Closed-walk bounds for the Γ-matrix Kitaev model on a 1/3-depleted simple cubic lattice, K = (3, 2, 3)

Spins 3/2, each with five anticommuting Hermitian matrices Γ that square to 1, sit on an infinite simple cubic lattice with 1/3 of its sites removed. Its 3D cell has four sites (A, B1, B2, C), and B1(−1,0,0) is B1 shifted by (−1,0,0) cells. Each cell's seven bonds form three symmetry classes:
class 1, K₁ = 3: A–B1, A–B1(−1,0,0), A–B2, A–B2(−1,0,0) (making one-dimensional strands)
class 2, K₂ = 2: B1–B2(0,−1,0) (making dimers)
class 3, K₃ = 3: B1–C, B2–C(0,0,1) (making three-site paths)
A site uses a different Γ for each of its bonds in H = Σ K ΓᵢΓⱼ. Bound the ground-state energy per site, e, without assuming a flux sector.

Bounds are rounded outwards (lower ones down, upper ones up). Gaps come from the printed bounds.

Kitaev's mapping turns H into free Majorana fermions with conserved bond signs uᵢⱼ = −uⱼᵢ = ±1. For the best signs, e = −⟨|ε|⟩/2, averaged over the eigenvalues ε of Mᵢⱼ = iKuᵢⱼ. Row sums show |ε| ≤ 12. The moments μₙ = ⟨εⁿ⟩ count closed walks, and odd loops cancel against their reverses. Let w₁, w₂ be the mean product of iu around these loops, from −1 (π flux) to 1:
w₁: A–B1–A(1,0,0)–B2, one square a cell
w₂: A–B2–B1(0,1,0)–A(0,1,0)–B1(−1,1,0)–B2(−1,0,0), one hexagon a cell
With ΣK² = 36 at A, 31 at B1 and 18 at C,
  μ₂ = 29
  μ₄ = 1520 + 162w₁
  μ₆ = 95612 + 23814w₁ + 972w₂
  μ₈ = 6572900 + 2613708w₁ + 196992w₂ + 125388v
where −1 ≤ v ≤ 1 averages the six further loops a cell that 8 steps can trace.

Cauchy–Schwarz gives e ≥ −√μ₂/2 ≥ −2.6926. An even polynomial that touches t = |ε| from above at 3 and 15/2 uses more:
  1075275 + 179091t² − 2448t⁴ + 16t⁶ − 833490t = (t − 3)²(2t − 15)²(531 + 84t + 4t²) ≥ 0.
Averaging gives 833490⟨|ε|⟩ ≤ 4077746 − 15552w₁ + 15552w₂, which is at most 4108850, at w₁ = −1 and w₂ = 1. So e ≥ −410885/166698 > −2.4649.

For a trial sector, take u = 1 along each bond as listed, but −1 on A–B1 and A(0,1,0)–B2(−1,1,0), repeated by (1,0,0), (0,2,0) and (0,0,1). Then w₁ = −1 and w₂ = 1, and this sector has μ₄ = 1358 and μ₆ = 72770. Hölder's inequality gives e ≤ −√(μ₂³/μ₄)/2 ≤ −2.1189, and polynomials under |ε| of degree 8, 12 and 32 give −2.3016, −2.3666 and −2.4081. An uncertified band sum is −2.4130.

Any even polynomial above |ε| on [0, 12] bounds e from below once every loop is given its worst flux. A linear program picks one of each degree, and Sturm's theorem checks it. The last two columns describe the uncertified optimum, and like the gap they use the loop relations.
degree | loop types | e ≥ | with loop relations | relative gap to −2.4081 | touches at t | w₁, w₂
2 | 0 | −2.6926 | −2.6926 | 12% | 5.4 | –
4 | 1 | −2.6078 | −2.6078 | 8.3% | 5.0, 12.0 | −1
6 | 2 | −2.4647 | −2.4647 | 2.4% | 3.1, 7.4 | −1, 1
8 | 5 | −2.4629 | −2.4561 | 2.0% | 2.9, 7.3, 12.0 | −1, 1
10 | 17 | −2.4453 | −2.4326 | 1.0% | 2.4, 6.1, 8.0 | −0.96, 1
12 | 47 | −2.4445 | −2.4302 | 0.92% | 2.2, 5.7, 7.8, 12.0 | −1, 1
14 | 163 | −2.4445 | −2.4248 | 0.69% | 2.1, 5.0, 7.4, 8.4 | −0.98, 1
The 6540 loop relations at degree 14 are among the linear inequalities that follow when two loops' signs fix that of a third.

The best lower bound is the table's entry for degree 14 with loop relations, from a separate polynomial that isn't printed. So −2.4248 ≤ e ≤ −2.4081. At degree 14 with the loop relations, w₁ ≥ −0.58 would force e ≥ −2.4080, so over 79% of those squares have π flux. The 0.0167 between the bounds is too wide for this energy argument to fix the sign of w₂.